The 2pπ level of BeLi⁶⁺ at R = 0.6 bohr

An electron in ℝ³ has H = −½Δ − 4/r_A − 3/r_B in atomic units, with A and B fixed 0.6 apart. In ξ = (r_A+r_B)/0.6 and η = (r_B−r_A)/0.6, 2pπ has axial angular momentum m = 1, no node in ξ and no node in η. We enclose the 2pπ eigenvalue E.

Bounds are rounded outwards (lower ones down, upper ones up). Gaps and percentages come from the printed numbers, unless stated otherwise.

At R = 0 the level is the 2p state of charge 7, at −49/8. At large R, 2pπ becomes A's n = 2 parabolic state with n₁ = 0, n₂ = 0, at −2.

With E = −(50/9)p², 2r_Ar_B(H−E) splits into
X = −∂(ξ²−1)∂ + 1/(ξ²−1) + p²(ξ²−1) − 4.2ξ on ξ > 1 and Y = −∂(1−η²)∂ + 1/(1−η²) + p²(1−η²) − 0.6η on |η| < 1.
Let α be X's lowest eigenvalue, and β Y's lowest. Both grow with p, and they cancel at the p of 2pπ. So any p and λ with α ≥ λ ≥ −β prove E ≥ −(50/9)p², and the reverse inequalities prove the reverse.

For a lower bound take p = 0.97 and λ = −2.725, and put ν = 4.2/2p = 210/97 and x = 1.94(ξ−1). Expand in Laguerre functions, f = √x e^(−x/2) Σ cₖLₖ⁽¹⁾(x), whose squared norms go as the binomials C(k+1,1). X is the diagonal 3.88(k+1) − ν(ν−1) − 4.2, plus D†D with D = x d/dx + x/2 − 113/97, minus 0.97/(x+3.88). D†D is a sum of squares that link neighbouring k. The last term is −1/4 plus more squares, since f²x/(x+3.88) is the minimum of (f−d)² + xd²/3.88 over a second series d with coefficients dₖ. Dropping the squares that reach k ≥ 2 can only lower X + 2.725. It leaves a diagonal tail ≥ 7.39 and this form, exact in the proof and rounded here:
−0.3671c₀² + 7.026c₁² + (0.6649c₀ + 2c₁)² + 0.25(c₀ − d₀)² + 0.5(c₁ − d₁)² + 0.1289(d₀ − d₁)².
Gaussian elimination, here and below on the exact form, gives the pivots 0.379 (d₀), 0.160 (c₀), 0.540 (d₁), 0.403 (c₁). Each negative one counts an eigenvalue under λ, and with no negative pivot, α ≥ −2.725.

On series Σ (2l+1)uₗPₗ⁽¹⁾(η) of associated Legendre functions, Y − 2.725 has the form Σ C(l+1,2)[(2l+1)(l²+l−3.325)uₗ² + 0.6(l+2)(uₗ−uₗ₊₁)² + 0.9409(l+2)(l+3)(uₗ−uₗ₊₂)²/(2l+3)]. Dropping the squares that reach l ≥ 5 leaves a tail ≥ 26.675 and this symmetric 4×4 band matrix:
l | diagonal | to l+1 | to l+2 | pivot
1 | 0.08316 | −1.8 | −2.258 | 0.0832
2 | 57.19 | −7.2 | −8.065 | 18.2
3 | 391.8 | −18 | – | 158
4 | 1527 | – | – | 1512
With no negative pivot, β ≥ 2.725 and E ≥ −(50/9)(0.97)² ≥ −5.228.

For an upper bound keep every square, but set the coefficients with k ≥ 2 or l ≥ 5 to zero, which can only raise α and β. At p = 0.965, λ = −2.75 and ν = 420/193, X + 2.75 gives
−0.3995c₀² + 6.921c₁² + (0.6762c₀ + 2c₁)² + 2(−0.3238c₁)² + 0.25(c₀ − d₀)² + 0.5(c₁ − d₁)² + 0.1295(d₀ − d₁)² + 0.3886d₁²,
which is about −0.24 at (d₀, c₀, d₁, c₁) = (5, 7, 0, −1), so α < −2.75. Y − 2.75 gives Σ C(l+1,2)[(2l+1)(l²+l−3.35)uₗ² + 0.6(l+2)(uₗ−uₗ₊₁)² + 0.931225(l+2)(l+3)(uₗ−uₗ₊₂)²/(2l+3)], which is about −0.015 at (u₁, u₂, u₃, u₄) = (1, 0, 0, 0). So β < 2.75 and E < −5.173.

Keeping N Laguerre and L Legendre terms, and tuning p, gives these bounds on E. The spreads are the distances between the two bounds on α, and on β, at the true p.
N | L | α spread | β spread | lower | upper | gap/(−E) | time
0 | 0 | – | – | −7.29 | none | – | 5 ms
2 | 2 | 0.003 | 0.8 | −6.16 | −5.21 | 18% | 7 ms
2 | 4 | 0.003 | 0.0002 | −5.2188 | −5.2153 | 0.067% | 6 ms
3 | 4 | 0.0002 | 0.0002 | −5.21677 | −5.21637 | 0.0077% | 6 ms
4 | 6 | 1×10⁻⁵ | 1×10⁻⁸ | −5.216444 | −5.216429 | 0.00029% | 7 ms
5 | 6 | 2×10⁻⁶ | 1×10⁻⁸ | −5.2164360 | −5.2164341 | 3.6×10⁻⁵% | 20 ms
6 | 6 | 3×10⁻⁷ | 1×10⁻⁸ | −5.21643505 | −5.21643474 | 5.9×10⁻⁶% | 8 ms
The first row, with no squares, solves 4p + 2.1/p − 4.41/p² = 3.05. With long cuts but one whole group of squares omitted, the bound is −6.15 without p²(1−η²) (18% too low), −5.82 without 0.6(1−η) (12% too low), −5.48 without D†D (5.1% too low) and −5.303 without the differences of the dₖ (1.7% too low).

Uncertified, the eigenfunctions of X and Y for 2pπ have ⟨ξ⟩ = 2.283, ⟨ξ²⟩ = 5.957, ⟨η⟩ = 0.066 and ⟨η²⟩ = 0.211. So ⟨1/r_A⟩ = (10/3)(2.283 + 0.066)/(5.957 − 0.211) = 1.36, ⟨1/r_B⟩ = (10/3)(2.283 − 0.066)/(5.957 − 0.211) = 1.29. Their unrounded values give ⟨−½Δ⟩ = 4.09 and, by the virial theorem, dE/dR = 1.9.

Changing the number of η nodes from 0, cuts that reach a gap of 0.01% before rounding give:
level | ξ, η nodes | p | N | L | E
2pπ | 0, 0 | 0.97 | 3 | 4 | [−5.2168, −5.2163]
3dπ | 0, 1 | 0.71 | 4 | 4 | [−2.7796, −2.7792]
4fπ | 0, 2 | 0.53 | 4 | 5 | [−1.5472, −1.5470]
5gπ | 0, 3 | 0.42 | 5 | 6 | [−0.98419, −0.98418]
6hπ | 0, 4 | 0.35 | 6 | 7 | [−0.68194, −0.68193]